A two-dimensional donor in a disc with a magnetic field: local-energy bounds

In effective atomic units, H = ½(−i∇ + A)² − 1/r acts in the 2D continuum region r < 1.5, with ψ = 0 at r = 1.5. The vector potential A_φ = ½r describes a uniform field B = 1. States go as e^(imφ). Bound E, the second level with m = −1, from both sides. Levels are counted within that sector.

Bounds, including intermediate ones, are rounded outwards (lower ones down, upper ones up). Gaps and shortfalls come from the printed numbers.

Here ½(m/r + A_φ)² = 0.5/r² − 0.5 + 0.125r². The terms −0.5 + 0.125r² are at least −0.5. Removing the wall at r = 1.5 lowers every level, to the Coulomb level n = 1 + 3/2 = 5/2, so E ≥ −1²/(2·2.5²) − 0.5 = −0.5800. A share 0.14 of the kinetic energy holds −1/r above its level n = 3/2, −(2/9)/0.14. The other 0.86 sees the empty cavity, whose second level exceeds 10.93, so E ≥ 0.86·10.93 − (2/9)/0.14 − 0.5 ≥ 7.312. The tangent 1/r ≤ (7/32)/r² + 8/7 turns the empty cavity's Bessel order 1 into 3/4. That function's second positive zero exceeds 6.652, so E ≥ 6.652²/4.5 − 8/7 − 0.5 ≥ 8.190.

Put r = 1.5x and write the radial function as r f(x). On 0 < x < 1,
  Hf = [−64x f″ − 192f′ − (192 + 144x − 81x³)f]/(288x).
The boundary condition is f(1) = 0. Any such f with one simple node and a bounded local energy e = Hf/f is the second eigenfunction of H − e, with eigenvalue 0, so E lies between the extremes of e. The node is put at x = 11/21. For e to stay finite, f needs f′(0) = −f(0) (the cusp), f″(1) = −3f′(1) and f″(11/21) = −(63/11)f′(11/21).

The simplest choice is f = 204974 − 204974x − 1489389x² + 3151896x³ − 2130849x⁴ + 468342x⁵ = (1 − x)(11 − 21x)(18634 + 35574x − 67485x² + 22302x³). Then e = (7802080 − 4680224x + 771690x² − 36666x³ − 607365x⁴ + 200718x⁵)/(596288 + 1138368x − 2159520x² + 713664x³), which is least near x = 0.52 and greatest at x = 0, so 7.85 ≤ E ≤ 2015/154.

Degree 6 allows:
  f = (1 − x)(11 − 21x)(847 + 1617x − 1812x² − 1575x³ + 1323x⁴) = 9317 − 9317x − 53889x² + 74616x³ + 26901x⁴ − 75411x⁵ + 27783x⁶,
  f′ = −9317 − 107778x + 223848x² + 107604x³ − 377055x⁴ + 166698x⁵,
  f″ = −107778 + 447696x + 322812x² − 1508220x³ + 833490x⁴,
  288x·Hf = 28038384x − 59943024x² − 47131515x³ + 152256267x⁴ − 79109217x⁵ + 11568744x⁶ − 1821771x⁷ − 6108291x⁸ + 2250423x⁹,
  e = (283216 + 218416x − 381369x² + 11529x³ − 37476x⁴ − 14175x⁵ + 11907x⁶)/(27104 + 51744x − 57984x² − 50400x³ + 42336x⁴).
Expand both polynomials in x^j(1 − x)^(6 − j):
j | numerator | denominator | ratio
0 | 283216 | 27104 | 10.45
1 | 1917712 | 214368 | 8.95
2 | 4958951 | 607296 | 8.17
3 | 6334533 | 777184 | 8.15
4 | 4141297 | 467232 | 8.86
5 | 1211360 | 122880 | 9.86
6 | 92048 | 12800 | 7.19
The denominators are positive, so f has no other zero and e is a weighted mean of the ratios. Rows 6 and 0 prove 7.19 ≤ E ≤ 10.45.

Degree 9 does better:
  f = (1 − x)(11 − 21x)(605 + 1155x − 705x² − 1912x³ − 597x⁴ + 3750x⁵ − 2521x⁶ + 525x⁷) = 6655 − 6655x − 32010x² + 25783x³ + 39812x⁴ + 20202x⁵ − 160268x⁶ + 165197x⁷ − 69741x⁸ + 11025x⁹,
  f′ = −6655 − 64020x + 77349x² + 159248x³ + 101010x⁴ − 961608x⁵ + 1156379x⁶ − 557928x⁷ + 99225x⁸,
  f″ = −64020 + 154698x + 477744x² + 404040x³ − 4808040x⁴ + 6938274x⁵ − 3905496x⁶ + 793800x⁷,
  288x·Hf = 16708560x − 17647440x² − 60953073x³ − 57148191x⁴ + 480138774x⁵ − 636123513x⁶ + 351659460x⁷ − 78616134x⁸ − 5055804x⁹ + 11793357x¹⁰ − 5649021x¹¹ + 893025x¹²,
  e = (506320 + 938160x − 84481x² − 3768559x³ + 3747861x⁴ − 1179080x⁵ + 71289x⁶ + 76050x⁷ − 68067x⁸ + 14175x⁹)/(58080 + 110880x − 67680x² − 183552x³ − 57312x⁴ + 360000x⁵ − 242016x⁶ + 50400x⁷).
Expand both polynomials in x^j(1 − x)^(9 − j):
j | numerator | denominator | ratio
0 | 506320 | 58080 | 8.718
1 | 5495040 | 633600 | 8.673
2 | 25648319 | 2910240 | 8.813
3 | 64439434 | 7326048 | 8.796
4 | 95695686 | 10947456 | 8.741
5 | 87542525 | 10031040 | 8.727
6 | 49573404 | 5673024 | 8.738
7 | 16887561 | 1932192 | 8.740
8 | 3180324 | 362880 | 8.764
9 | 253668 | 28800 | 8.808
Rows 1 and 2, rounded outwards, prove 8.672 ≤ E ≤ 8.814. Subdivision sharpens that to 8.710 ≤ E ≤ 8.808, with e least near x = 0.03.

The next level in the sector is Δ ≈ 11.8 higher. Polynomials that share a numerical solution's node, near x = 0.5239, are fitted to flatten e about its energy. Checked exactly, they give:
degree | lower | upper | gap/Δ | seconds
7 | 8.60 | 8.89 | 0.025 | 0.01
9 | 8.746 | 8.760 | 0.0012 | 0.02
11 | 8.75374 | 8.75403 | 2.5e-5 | 0.03
13 | 8.7538926 | 8.7538970 | 3.7e-7 | 0.04

At E ≈ 8.754 the eigenfunction's series begins 1 − x − 4.83x² + 3.74x³ + 7.97x⁴ − 5.17x⁵, and f/6655 begins 1 − x − 4.81x² + 3.87x³ + 5.98x⁴ + 3.04x⁵. The printed f of degree 9 has ⟨r⟩ ≈ 0.7803, against 0.7799 for the eigenfunction (both uncertified). Its bounds are 0.0083 Δ apart, while its mean energy is only 1.2e-7 Δ below E (from unrounded values). With the node held at 11/21, the fit of degree 13 gives only 8.748 ≤ E ≤ 8.760, a gap of 0.0010 Δ. The comparison bounds fall short of the best upper bound by 0.79 Δ (free atom), 0.12 Δ (shared kinetic energy) and 0.048 Δ (inverse-square tangent).

Local-energy bounds on the lowest level at five values of m:
m | lower | upper
1 | 2.433 | 2.434
0 | −1.862 | −1.861
−1 | 1.433 | 1.434
−2 | 3.811 | 3.812
−3 | 6.624 | 6.625
So E lies above the lowest levels of m = 1, 0, −1, −2 and −3.